Free energy of a mixed-spin Heisenberg cluster on an open chain of 5

Quantum spins a, c, e of size 1 and b, d of size 1/2 have H = ΣJ S·S′ = a·b + c·d + 2 (b·c + d·e). With ħ and Boltzmann's constant 1, bound F = −T ln Z at T = 1.

Bounds are rounded outwards (lower ones down, upper ones up), and the gaps between them come from the printed numbers.

There are 3³ × 2² = 108 states. With X = S(S + 1) = 2 and 3/4, the means mₙ of Hⁿ over them are m₁ = 0, m₂ = ΣJ²XX′/3 = (2×(3/4)×2 + 2×4×(3/4)×2)/3 = 5 and, with no triangles, m₃ = −ΣJ³XX′/6 = −(2×(3/4)×2 + 2×8×(3/4)×2)/6 = −9/2. Exact integer traces give the next ones as 671/12, −1115/8, 42557/48, −101465/32.

Adding angular momenta, a·b ≥ −1, 2 b·c ≥ −2, c·d ≥ −1 and 2 d·e ≥ −2, so H ≥ −6. Parallel spins give the ceiling 3.

Z/108 is the mean over the spectrum of φ(x) = exp(−x), whose derivatives alternate in sign. A Gauss, Radau or Lobatto rule replaces the spectrum by a few weighted nodes with the same first K moments. It fixes none, one or both of those two ends as nodes, and the others are the roots of an orthogonal polynomial. By Hermite's remainder it overestimates Z if it has a node at −6, and otherwise underestimates it.
K = 2: Radau gives (5/41) φ(−6) + (36/41) φ(5/6) ≈ 49.20 + 0.38, so F ≥ −8.586.
   Radau gives (9/14) φ(−5/3) + (5/14) φ(3) ≈ 3.404 + 0.018, so F ≤ −5.912.
K = 3: Lobatto gives (67/1215) φ(−6) + 0.6575 φ(−21/26) + (256/891) φ(3) ≈ 22.247 + 1.475 + 0.014, so F ≥ −7.850.
   Gauss, from the roots of 10x² + 9x − 50, gives 0.40135 φ((−9 − √2081)/20) + 0.5986 φ((−9 + √2081)/20) ≈ 6.159 + 0.096, so F ≤ −6.515.
K = 4: Radau, from the roots of 384x² − 138x − 1517, gives 0.03068 φ(−6) + 0.4822 φ(−1.816) + 0.4871 φ(2.175) ≈ 12.38 + 2.96 + 0.06, so F ≥ −7.417.
   Radau, from the roots of 402x² + 1329x − 398, gives 0.22950 φ(−3.5823) + 0.5468 φ(0.2764) + 0.2237 φ(3) ≈ 8.252 + 0.415 + 0.011, so F ≤ −6.842.
K = 5: Lobatto, from the roots of 36600x² + 66402x − 80333, gives 0.01864 φ(−6) + 0.3235 φ(−2.644) + 0.4637 φ(0.8300) + 0.1942 φ(3) ≈ 7.52 + 4.55 + 0.20 + 0.01, so F ≥ −7.191.
   Gauss, from the roots of x³ + 2.477x² − 8.954x − 7.885, gives 0.13778 φ(−4.1706) + 0.4792 φ(−0.7680) + 0.3830 φ(2.462) ≈ 8.922 + 1.033 + 0.033, so F ≤ −6.983.
K = 6: Radau, from the roots of x³ + 1.581x² − 8.632x − 4.345, gives 0.008425 φ(−6) + 0.1755 φ(−3.629) + 0.4576 φ(−0.4745) + 0.3585 φ(2.523) ≈ 3.40 + 6.61 + 0.74 + 0.03, so F ≥ −7.060.
   Radau, from the roots of x³ + 3.7829x² − 4.6368x − 9.1781, gives 0.11225 φ(−4.3635) + 0.42281 φ(−1.189) + 0.32698 φ(1.769) + 0.13796 φ(3) ≈ 8.815 + 1.388 + 0.056 + 0.007, so F ≤ −7.010.

Twenty traces took <0.01 s. Gaps are relative to −T ln 108 − F, which is 2.34 at the last row's midpoint, and K = 11 is skipped.
K | F ≥ | F ≤ | gap
6 | −7.060 | −7.010 | 2.1%
7 | −7.0236 | −7.0156 | 0.34%
8 | −7.0189 | −7.0171 | 0.077%
9 | −7.01778 | −7.01748 | 0.013%
10 | −7.017607 | −7.017551 | 0.0024%
12 | −7.0175679 | −7.0175665 | 6.0×10⁻⁵%
For the lower bound at K = 6, the floor −4.65 from a certified diagonalization gives −7.027.

Lieb's coherent-state bounds put Z/108 between those of classical spins of lengths S and S + 1. On this tree they are products of sinh(u)/u over bonds, where u is |J|/T times the two lengths. The shorter spins have u = 1/2 (×2), 1 (×2) and the longer ones 3 (×2), 6 (×2), so −14.13 ≤ F ≤ −5.08.

The susceptibility has χT = tr M²e^(−H/T)/Z, with M = ΣSᶻ. The same rules bound that trace, on the spectrum weighted by M², and it is divided by the opposite bound on Z. The mean of M² over all states is ΣX/3 = 5/2, that of M²H is (2/9)ΣJXX′ = 2, and higher powers of H give 233/18, 23/2, 999/8, −3881/72. With K = 12:
T | F ≥ | F ≤ | χT ≥ | χT ≤
4 | −19.386 | −19.385 | 2.032 | 2.033
2 | −10.677 | −10.676 | 1.693 | 1.694
1 | −7.018 | −7.017 | 1.443 | 1.444
1/2 | −5.660 | −5.658 | 1.532 | 1.536
1/4 | −5.15 | −5.09 | 1.48 | 1.97